The electron repulsion of sulfur trioxide from energy bounds alone

Sulfur trioxide, SO₃, is trigonal planar, in the yz plane with one bond along z. It has S–O = 1.45 Å. Ĥ is the Coulomb Hamiltonian of 24 electrons (16 more are frozen) in 14 orbitals: 4a₁′² 3e′⁴ 5a₁′² 4e′⁴ 2a₂″² 5e′⁴ 1e″⁴ 1a₂′² of Hartree–Fock (RHF) in cc-pVDZ, and the lowest 2 of the 4 virtual combinations closest to the STO-3G space. Its rounded integrals define a finite-basis problem, not the continuum one. Energies are in mEh, with totals counted from E(RHF) = −621.988 Eh. The Fock levels are 4a₁′ −1573 (61% on O), 3e′ −1430 (78% on O), 5a₁′ −877 (79% on O), 4e′ −741 (78% on O), 2a₂″ −739 (51% on O), 5e′ −604 (100% on O), 1e″ −557 (100% on O), 1a₂′ −530 (100% on O), 3a₂″ 77 (51% on S) and 6a₁′ 246 (60% on O). Percentages are uncertified weights of orbitals on sets of like atoms and, below, of vectors in excitations i → a of the RHF determinant (only the largest are listed).

ψ is the lowest of 861 ¹A₁ states (in C₂v), and A is the electron repulsion, Σ1/r_ij over pairs of the 24 active electrons (in Eh). Operators are projected on these states. Enclose ⟨A⟩ in ψ from the concavity of the lowest energy of Ĥ + λA, using a sharp floor under the second level and these trial states, found anew at each λ in fixed orbitals: Ritz vectors in the Hartree–Fock determinant's Krylov spaces. Bounds are rounded outwards. Widths are taken from the printed bounds; other table entries, intermediate steps and diagnostics use unrounded values.

As exceptions, the worked example's bounds on ⟨A⟩, its δ, each λ* and ratios quoted in the text come from the printed numbers. The Ritz bound U is rounded up, and Temple's L down.

The RHF value is 98.5. A's spectrum lies between A₋ = 96.45 and A₊ = 104.06. With ψ as a trial state, the lowest ¹A₁ level of Ĥ + λ(A − 98.53) obeys E₀(λ) ≤ E₀(0) + λ(⟨A⟩ − 98.53). So ⟨A⟩ is enclosed by a Ritz bound U ≥ E₀(0) and Temple's L = E − σ²/(β − E) ≤ E₀(±λ), where E and σ are a trial state's mean energy and spread. β is the second level (at λ = 0, 73% 1e″ → 3a₂″) rounded down, and is proved by an untimed Cholesky factorization after lifting the lowest state. λ is in mEh per Eh.

Krylov 4 (4 functions) has U = −68.16. At λ = 100, L = −82.939 − 54.464²/(284 + 82.939) ≈ −91.03, so ⟨A⟩ ≥ 98.53 + (−91.03 + 68.16)/100 ≈ 98.30. At λ = −100, L = −64.941 − 46.212²/(228 + 64.941) ≈ −72.24, so ⟨A⟩ ≤ 98.53 + (−68.16 + 72.24)/100 ≈ 98.58.
λ | E | σ | β | L | ⟨A⟩
−500 | −253.01 | 153 | −113 | −419.53 | ≤ 99.24
−200 | −76.50 | 58.4 | 178 | −89.90 | ≤ 98.64
−100 | −64.94 | 46.2 | 228 | −72.24 | ≤ 98.58
−50 | −64.93 | 45.1 | 247 | −71.46 | ≤ 98.60
−20 | −66.51 | 45.8 | 257 | −72.98 | ≤ 98.78
0 | −68.16 | 46.6 | 263 | −74.73 | –
20 | −70.28 | 47.8 | 268 | −77.03 | ≥ 98.08
50 | −74.27 | 50.0 | 275 | −81.42 | ≥ 98.26
100 | −82.94 | 54.5 | 284 | −91.03 | ≥ 98.30
200 | −106.95 | 65.1 | 296 | −117.47 | ≥ 98.28
500 | −219.05 | 102 | 282 | −239.98 | ≥ 98.18

Summed over excited states, the uncertified curvature −E₀″(0) is χ = 2×0.219²/501 (72% 2a₂″ → 3a₂″) + 2×0.236²/748 (59% 5a₁′ → 6a₁′) + 2×0.404²/1408 (25% 4a₁′ → 6a₁′) + 2×0.328²/1418 (17% 4a₁′ → 6a₁′) + … ≈ 0.00119. If the uncertainty δ = U − L(0) = 6.57 and χ stayed constant, ±λ would give a width of 2δ/λ + χλ, which is least, 0.25, at λ* = √(13.14/0.00119) ≈ 110. Of the actual 0.28, rounding aside, about 45% comes from the errors of L, 44% from curvature and the rest from the error of U. Upper bounds E cannot replace L: doing so at λ = ±5 would claim [98.4327, 98.4384], and miss the true 98.4311.

For each trial space, trying round λ in a range set by λ*, the excitation gap and A's spread, and with the width in units of 0.100, the distance from RHF's 98.531 to the uncertified true 98.431:
trial | dimension | ms each | δ | λ* | best λ tried | lower | upper | width
RHF | 1 | <0.1 | 390 | 810 | 500, −200 | A₋ | 101.2 | 48
Krylov 2 | 2 | 1 | 68 | 340 | ±200 | 97.8 | 99.1 | 13
Krylov 4 | 4 | 2 | 6.6 | 110 | ±100 | 98.30 | 98.58 | 2.8
Krylov 6 | 6 | 3 | 0.75 | 36 | ±50 | 98.385 | 98.476 | 0.91
Krylov 8 | 8 | 4 | 0.076 | 11 | ±10 | 98.417 | 98.445 | 0.28
Krylov 12 | 12 | 10 | 0.00028 | 0.69 | ±0.5 | 98.4302 | 98.4320 | 0.018

From Krylov 4 to Krylov 12, δ shrinks 24000-fold and the width 160-fold. The RHF value, 98.53136, is first excluded by Krylov 6, and Krylov 12 proves that correlation in this space lowers ⟨A⟩ by 0.0993 to 0.1012 Eh.

Varying S–O, with new orbitals but λ kept near its best value above, Krylov 12 gives:
S–O | RHF value | β − U | δ | λ | lower | upper
1.30 Å | 104.8 | 482 | 5.0×10⁻⁵ | ±0.5 | 104.71878 | 104.71951
1.45 Å | 98.53 | 333 | 0.00028 | ±0.5 | 98.4302 | 98.4320
1.70 Å | 90.4 | 173 | 0.0085 | ±5 | 90.2575 | 90.2674
2.00 Å | 83.26 | 104 | 0.099 | ±5 | 83.074 | 83.120
2.30 Å | 77.79 | 126 | 0.039 | ±5 | 77.729 | 77.749

So ⟨A⟩ falls at each step from 1.30 Å to 2.30 Å.